Ising star of six spins with a mode that stretches one bond

With Pauli matrices X, Y, Z, and no cut-off on the quanta, whose energy is the unit,
H = h + a†a + gV(a + a†), g = 2,
h = 0.5(X₁ + X₂ + X₃ + X₄ + X₅ + X₆) − 0.25(Z₁Z₂ + Z₁Z₃ + Z₁Z₄ + Z₁Z₅ + Z₁Z₆),
V = Z₁Z₄.
Enclose the lowest energy E.

Bounds are rounded outwards (lower ones down, upper ones up). Gaps come from the printed numbers.

h has the lowest level −3.163. With |A|² = A†A, dropping |a + gV|² leaves h − 4V² ≥ −7.164, where
V² = 1.
The bound ignores the commutators
C = [h, V] = −i(Y₁Z₄ + Z₁Y₄),
D = [V, C] = −2(X₁ + X₄),
C†C = 2 + 2X₁X₄.

Eigenstates have ⟨[H, Va]⟩ = ⟨(C − V)a − gV²⟩ = 0. Adding cg times this and its adjoint turns the square into |a + g(1 − c)V − gcC|², and leaves h − g²[(1 + c²)V² − c(1 − c)D + c²C†C]. Its lowest level, a lower bound on E for any c, is at least −6.896 at c = 0.02, −6.780 at 0.03, −6.603 at 0.05, −6.873 at 0.1 and −7.630 at 0.15 (near the best of eleven values tried, 20 ms in all). For c = 0.05 the operator is
h − 4.01V² + 0.19D − 0.01C†C = −4.03 + 0.12(X₁ + X₄) + 0.5(X₂ + X₃ + X₅ + X₆) − 0.25(Z₁Z₂ + Z₁Z₃ + Z₁Z₄ + Z₁Z₅ + Z₁Z₆) − 0.02X₁X₄.

The adiabatic bound works with the coordinate q = (a + a†)/2 instead. The zero-point energy of an oscillator of frequency κ gives a†a ≥ (1 − κ²)q² − (1 − κ)/2, and what is left can be minimized at each q. The lowest level of h + 4qV is concave in q, so it lies above its chords, and its slope is at most 4 in size. At q = −2.4, −2, …, 2.4 it is at least −12.128, −10.536, −8.947, −7.366, −5.802, −4.292, −3.164, −3.857, −5.32, −6.875, −8.452, −10.039, −11.63. With κ = 0.05 the worst piece is −2.591 + 3.9725q + 0.9975q² − 0.475, at q ≈ −1.991, so E ≥ −7.022. A finer and wider grid gives −7.021 at κ = 0.05, and a coherent state at q = −2 gives E ≤ −6.535.

Ritz gives −4.279 with 1 quantum, −5.047 with 2, −5.933 with 4, −6.480 with 8 and −6.538666 with 16. From below, E ≥ x if every 64×64 pivot Fₙ = h + n − x − (n + 1)g²VFₙ₊₁⁻¹V is positive, where a completed square shows Fₙ ≥ n/2 for large n. With that and Ritz at 37 quanta, E is in [−6.5386764, −6.5386763] (0.2 s). Relative to the shift from h's level (≈ 3.38) the gaps are 19% (square), 1.9% (commutator) and 14% (adiabatic).

uncertified means | h | D | C†C
lowest level at c = 0 | −3.16 | 3.61 | 3.74
at c = 0.05 | −2.98 | 2.21 | 3.42
Ritz state, with ⟨a†a⟩ ≈ 3.9 | −2.59 | 0.42 | 3.34

As g varies, with the lower bounds on the left:
g | square | commutator (c) | adiabatic (κ) | E | coherent state
0.5 | −3.414 | −3.318 (0.2) | −3.438 (0.65) | [−3.270, −3.269] | −3.197
1 | −4.164 | −3.814 (0.2) | −4.097 (0.25) | [−3.723, −3.722] | −3.663
1.5 | −5.414 | −4.883 (0.1) | −5.294 (0.1) | [−4.833, −4.832] | −4.820
2 | −7.164 | −6.603 (0.05) | −7.021 (0.05) | [−6.539, −6.538] | −6.535
3 | −12.164 | −11.525 (0.03) | −12.006 (0.05) | [−11.510, −11.509] | −11.508
4 | −19.164 | −18.596 (0.02) | −18.999 (0) | [−18.499, −18.498] | −18.498